Energy bounds for the spin-½ XX chain with bonds from the substitution A → ABAB, B → A

An infinite chain has spins Sₙ of length ½ (ħ = 1). A bond of type A adds 0.5 (SˣₙSˣₙ₊₁ + SʸₙSʸₙ₊₁) to H, and one of type B adds SˣₙSˣₙ₊₁ + SʸₙSʸₙ₊₁. The letters are those of the infinite word that A → ABAB, B → A generates. Bound the ground-state energy per site, e.

Bounds are rounded outwards (lower ones down, upper ones up). Gaps come from the printed bounds.

The word begins ABABAABABAABABABABAABABA. The letter counts transform by [[2, 1], [2, 0]], with leading eigenvalue 1 + √3, so A and B have frequencies √3/3 and (3 − √3)/3. Counting longer words in the substituted ones gives theirs likewise. Share each term equally among the windows of three spins that hold it. H is the sum of the windows' operators, so e is at least the mean of their lowest levels.

bonds | frequency | operator | lowest level
AA | (−3 + 2√3)/3 | 0.25 (Sˣ₁Sˣ₂ + Sʸ₁Sʸ₂) + 0.25 (Sˣ₂Sˣ₃ + Sʸ₂Sʸ₃) | −√2/8 ≈ −0.1768
AB | (3 − √3)/3 | 0.25 (Sˣ₁Sˣ₂ + Sʸ₁Sʸ₂) + 0.5 (Sˣ₂Sˣ₃ + Sʸ₂Sʸ₃) | −√5/8 ≈ −0.2795
BA | (3 − √3)/3 | 0.5 (Sˣ₁Sˣ₂ + Sʸ₁Sʸ₂) + 0.25 (Sˣ₂Sˣ₃ + Sʸ₂Sʸ₃) | −√5/8 ≈ −0.2795

So e ≥ −0.2637.

On four spins equal shares give −0.2733. Shares may depend on the word, if they still add up along the chain. These optimized and rounded ones do better:

bonds | frequency | operator | lowest level
AAB | (−3 + 2√3)/3 | 0.5 (Sˣ₂Sˣ₃ + Sʸ₂Sʸ₃) + 0.5 (Sˣ₃Sˣ₄ + Sʸ₃Sʸ₄) | −√2/4 ≈ −0.3536
ABA | (3 − √3)/3 | 0 | 0
BAA | (−3 + 2√3)/3 | 0.5 (Sˣ₁Sˣ₂ + Sʸ₁Sʸ₂) + 0.5 (Sˣ₂Sˣ₃ + Sʸ₂Sʸ₃) | −√2/4 ≈ −0.3536
BAB | 2 − √3 | 0.5 (Sˣ₁Sˣ₂ + Sʸ₁Sʸ₂) + 0.5 (Sˣ₂Sˣ₃ + Sʸ₂Sʸ₃) + 0.5 (Sˣ₃Sˣ₄ + Sʸ₃Sʸ₄) | −√5/4 ≈ −0.5590

So e ≥ −0.2592.

On five spins equal shares give −0.2564. These optimized and rounded ones do better:

bonds | frequency | operator | lowest level
AABA | (−3 + 2√3)/3 | 0.05 (Sˣ₁Sˣ₂ + Sʸ₁Sʸ₂) + 0.15 (Sˣ₂Sˣ₃ + Sʸ₂Sʸ₃) + 0.3 (Sˣ₃Sˣ₄ + Sʸ₃Sʸ₄) + 0.1 (Sˣ₄Sˣ₅ + Sʸ₄Sʸ₅) | −0.2053
ABAA | (−3 + 2√3)/3 | 0.1 (Sˣ₁Sˣ₂ + Sʸ₁Sʸ₂) + 0.3 (Sˣ₂Sˣ₃ + Sʸ₂Sʸ₃) + 0.15 (Sˣ₃Sˣ₄ + Sʸ₃Sʸ₄) + 0.05 (Sˣ₄Sˣ₅ + Sʸ₄Sʸ₅) | −0.2053
ABAB | 2 − √3 | 0.1 (Sˣ₁Sˣ₂ + Sʸ₁Sʸ₂) + 0.4 (Sˣ₂Sˣ₃ + Sʸ₂Sʸ₃) + 0.15 (Sˣ₃Sˣ₄ + Sʸ₃Sʸ₄) + 0.1 (Sˣ₄Sˣ₅ + Sʸ₄Sʸ₅) | −(2 + √77)/40 ≈ −0.2694
BAAB | (−3 + 2√3)/3 | 0.2 (Sˣ₁Sˣ₂ + Sʸ₁Sʸ₂) + 0.2 (Sˣ₂Sˣ₃ + Sʸ₂Sʸ₃) + 0.2 (Sˣ₃Sˣ₄ + Sʸ₃Sʸ₄) + 0.2 (Sˣ₄Sˣ₅ + Sʸ₄Sʸ₅) | −(1 + √3)/10 ≈ −0.2732
BABA | 2 − √3 | 0.1 (Sˣ₁Sˣ₂ + Sʸ₁Sʸ₂) + 0.15 (Sˣ₂Sˣ₃ + Sʸ₂Sʸ₃) + 0.4 (Sˣ₃Sˣ₄ + Sʸ₃Sʸ₄) + 0.1 (Sˣ₄Sˣ₅ + Sʸ₄Sʸ₅) | −(2 + √77)/40 ≈ −0.2694

So e ≥ −0.2502.

From above, cut the chain into blocks in symmetrized ground states, so that cut bonds average to zero. For example, open blocks have ground energies −0.250 for A, −0.500 for B, −0.791 for AAB, −0.707 for ABA and −1.031 for BAB. Optimized cuts give e ≤ −0.211 for blocks of up to 2 spins, −0.224 for 4, −0.231 for 6, −0.2349 for 8, −0.2363 for 10, −0.2375 for 12 and −0.2384 for 14. With up to six, the main blocks are BABAB (34% of the spins), ABABA (29%) and BAAB (28%). After 7 substitutions A and B become blocks of 1552 and 568 spins that tile the chain with the frequencies of A and B. On them, matrix-product states of bond dimension 16 have energies of at most −374.11 and −136.94, so the mean energy over the mean length gives e ≤ −0.2410.

In the optimized lower bounds below, each window may pass to the next any operator on their common spins, which can beat the shares printed above. A gap is the distance to −0.2410, as a fraction of |e| ≈ 0.2410.

spins | words | equal shares | gap | optimized | gap | time
3 | 3 | −0.2637 | 9.4% | −0.2637 | 9.4% | 0.06 s
4 | 4 | −0.2733 | 13% | −0.2592 | 7.6% | 0.2 s
5 | 5 | −0.2564 | 6.4% | −0.25001 | 3.7% | 0.2 s
6 | 6 | −0.260 | 7.9% | −0.2460 | 2.1% | 0.6 s
7 | 7 | −0.253 | 5.0% | −0.2442 | 1.3% | 6 s

Hence −0.2442 ≤ e ≤ −0.2410. The lower bound comes from the optimized windows of seven spins in this table, by a separate certificate that is not printed.